Bazley's bounds for two electrons on a ring

Two spin-polarized electrons on a ring have H = ½(p₁² + p₂²) + V, with V = 3/r along the chord r, for unit radius. For a radius of 3 bohr the energy is E/9 hartree. E is the third level with total angular momentum 1.

Bounds are rounded outwards (lower ones down, upper ones up). Gaps and other percentages come from the printed numbers.

Write the state as f(r) times the free state with momenta 0 and 1. On f, H = 1/2 + K + V, and means ⟨…⟩ have the weight r²/(4 − r²)^(1/2) on [0, 2]. Here Krᵏ = ¼k(k + 2) rᵏ − k(k + 1) rᵏ⁻², so Kr² = −6 + 2r² and Kr⁴ = −20r² + 6r⁴. ⟨Krᵏ⟩ = 0 and ⟨r⟩ = μ = (16/3)/π ≈ 1.697653 give ⟨r²⟩ = 3, ⟨r³⟩ = (16/5)μ, ⟨r⁴⟩ = 10, ⟨r⁵⟩ = (384/35)μ, ⟨r⁶⟩ = 35, ⟨r⁷⟩ = (4096/105)μ, ⟨r⁸⟩ = 126 and ⟨r⁹⟩ = (32768/231)μ.

K has eigenfunctions f₀ = 1, f₁ = 1 − (1/3)r² and f₂ = 1 − r² + (1/5)r⁴, at 0, 2 and 6, and ⟨f₁²⟩ = ⟨1 − (2/3)r² + (1/9)r⁴⟩ = 1 − 2 + 10/9 = 1/9 and ⟨f₂²⟩ = ⟨1 − 2r² + (7/5)r⁴ − (2/5)r⁶ + (1/25)r⁸⟩ = 1 − 6 + 14 − 14 + 126/25 = 1/25. If P projects on the first n, Schwarz's inequality gives Bazley's V ≥ P(PV⁻¹P)⁻¹P. K plus this smaller operator is an n × n matrix with all other levels untouched, so its levels are lower bounds. V⁻¹ = r/3 needs
⟨f₀|r|f₀⟩ = ⟨r⟩ = μ
⟨f₀|r|f₁⟩ = ⟨r − (1/3)r³⟩ = μ − (16/15)μ = −(1/15)μ
⟨f₁|r|f₁⟩ = ⟨r − (2/3)r³ + (1/9)r⁵⟩ = μ − (32/15)μ + (128/105)μ = (3/35)μ
⟨f₀|r|f₂⟩ = ⟨r − r³ + (1/5)r⁵⟩ = μ − (16/5)μ + (384/175)μ = −(1/175)μ
⟨f₁|r|f₂⟩ = ⟨r − (4/3)r³ + (8/15)r⁵ − (1/15)r⁷⟩ = μ − (64/15)μ + (1024/175)μ − (4096/1575)μ = −(1/63)μ
⟨f₂|r|f₂⟩ = ⟨r − 2r³ + (7/5)r⁵ − (2/5)r⁷ + (1/25)r⁹⟩ = μ − (32/5)μ + (384/25)μ − (8192/525)μ + (32768/5775)μ = (1/33)μ.
Normalized, V⁻¹ ≈ [[0.5659, −0.1132, −0.01617], [−0.1132, 0.4365, −0.1347], [−0.01617, −0.1347, 0.4287]], which is inverted before rounding.
For n = 3, inverting and adding K gives [[1.888, 0.566, 0.249], [0.566, 4.707, 0.872], [0.249, 0.872, 8.616]], with third eigenvalue 8.821 < 12, so E − 1/2 ≥ 8.820.

Rayleigh–Ritz in the same functions gives upper bounds. Here are the bounds on E − 1/2, with gaps relative to V's shift of this level, about 3.20.
n | lower | upper | gap
3 | 8.820 | 9.796 | 31%
4 | 9.068 | 9.263 | 6.1%
8 | 9.178 | 9.207 | 0.91%
16 | 9.1971 | 9.2028 | 0.18%
32 | 9.2011 | 9.2025 | 0.044%
The last step divides the gap by 0.18/0.044 ≈ 4.1 ≈ 2^2.0, and 91% of the rest is the lower bound's, measured from the middle of the final enclosure. Even functions miss the cusp f′(0)/f(0) = 3/2. Inner projections and Rayleigh–Ritz on 8 powers of r, odd ones included (30 ms), give 9.20236869862 ≤ E − 1/2 ≤ 9.20236869868. Altogether 9.70236869862 ≤ E ≤ 9.70236869868.